Two equal rooms joined by three doors

The hard box 0 < x < 18, 0 < y < 7 has a thin hard wall at x = 9, open for 0 < y < 1, 2 < y < 5 and 6 < y < 7. Bound the lowest levels of the continuum −∇².

Bounds, including those on the lowest level's shift, are rounded outwards (lower ones down, upper ones up). Gaps and the shift come from the printed numbers.

Without the wall, the first levels are 373π²/15876 = 0.2319 and 130π²/3969 = 0.32327. With the doors shut, the first is 130π²/3969 = 0.32327. At energy E, the mode sin qy with q = mπ/7 has κ = √(q² − E), and with unit value at the wall and zero at both ends, its slope drops there by D = 2κ coth 9κ.

Weinstein's method lowers the levels by relaxing ψ = 0 on the wall to the single condition ∫gψ dy = 0. Take g = 1 on (1, 1.25), 1 on (1.25, 1.75), 3 on (1.75, 2), 3 on (5, 5.25), 1 on (5.25, 5.75) and 1 on (5.75, 6), so that G = ∫g sin qy dy = [cos(q) + 2 cos(7q/4) − 3 cos(2q) + 3 cos(5q) − 2 cos(21q/4) − cos(6q)]/q. At E = 0.29:

m | κ | D | G | G²/D ≤
1 | 0.297623i | −1.1925 | 1.9818 | −3.293
3 | 1.234 | 2.468 | 2.2448 | 2.042
5 | 2.1784 | 4.357 | −1.221 | 0.343
7 | 3.095 | 6.190 | −1.646 | 0.438
9 | 4.003 | 8.006 | 0.722 | 0.066
11 | 4.9073 | 9.815 | 0.612 | 0.039
13 | 5.809 | 11.62 | −0.817 | 0.058
15 | 6.710 | 13.42 | 0.132 | 0.002
17 | 7.611 | 15.22 | 1.138 | 0.086
19 | 8.510 | 17.02 | −0.321 | 0.007

The modes that the table skips have G = 0. The later terms add at most 0.167, for a total of at most −0.045. A negative total means that the constraint removes the one level below E, so λ₁ ≥ 0.29. From above, let ψ solve −∇²ψ = Eψ in each room. Across the doors it is piecewise linear, with 0 at the ends and 1 at 0.5, 4 at 2.5, 6 at 3.5, 4 at 4.5 and 1 at 6.5. Its transform is F = [4 sin(q/2) − 2 sin(q) − 8 sin(2q) + 6 sin(5q/2) + 4 sin(7q/2) + 6 sin(9q/2) − 8 sin(5q) − 2 sin(6q) + 4 sin(13q/2)]/q². At E = 0.295:

m | κ | D | F | F²D ≤
1 | 0.3059i | −1.495 | 11.652 | −202.9
3 | 1.232 | 2.464 | −6.909 | 117.7
5 | 2.1773 | 4.355 | 3.217 | 45.1
7 | 3.0943 | 6.189 | 1.621 | 16.3
9 | 4.0025 | 8.0050 | −0.53605 | 2.4
11 | 4.907 | 9.814 | 0.376 | 1.4
13 | 5.809 | 11.62 | 0.906 | 9.6
15 | 6.710 | 13.42 | −0.680 | 6.3
17 | 7.610 | 15.22 | −0.157 | 0.4
19 | 8.510 | 17.02 | 0.120 | 0.3

The modes that the table skips have F = 0. The later terms add at most 3.0, for a total of at most −0.4. This has the sign of ∫|∇ψ|² − Eψ², so λ₁ ≤ 0.295. With several functions of each kind the sums become matrices, whose negative eigenvalues count the levels. The first row below starts afresh, with a constant g on each piece of wall and a single hat function in each door, and later rows subdivide these, most finely near the wall's tips. Levels that the first row already fixes to within 0.05% are left out.

functions g, ψ | λ₁ | λ₃ | λ₅ | λ₁'s gap/shift | time
2, 3 | 0.286 to 0.301 | 0.559 to 0.600 | 0.9190 to 0.9268 | 47% | 0.1 s
8, 9 | 0.2903 to 0.2932 | 0.5698 to 0.5777 | 0.9197 to 0.9213 | 9.2% | 0.2 s
16, 21 | 0.29132 to 0.29205 | 0.5723 to 0.5744 | 0.9201 to 0.9206 | 2.3% | 0.3 s
36, 47 | 0.291624 to 0.291683 | 0.5732 to 0.5734 | 0.9202 to 0.9204 | 0.19% | 0.6 s

The shift of λ₁ from the shut room is 0.03158 to 0.03165, and the table divides by the first. This shift is also the splitting from the lowest odd state, since that ignores the doors.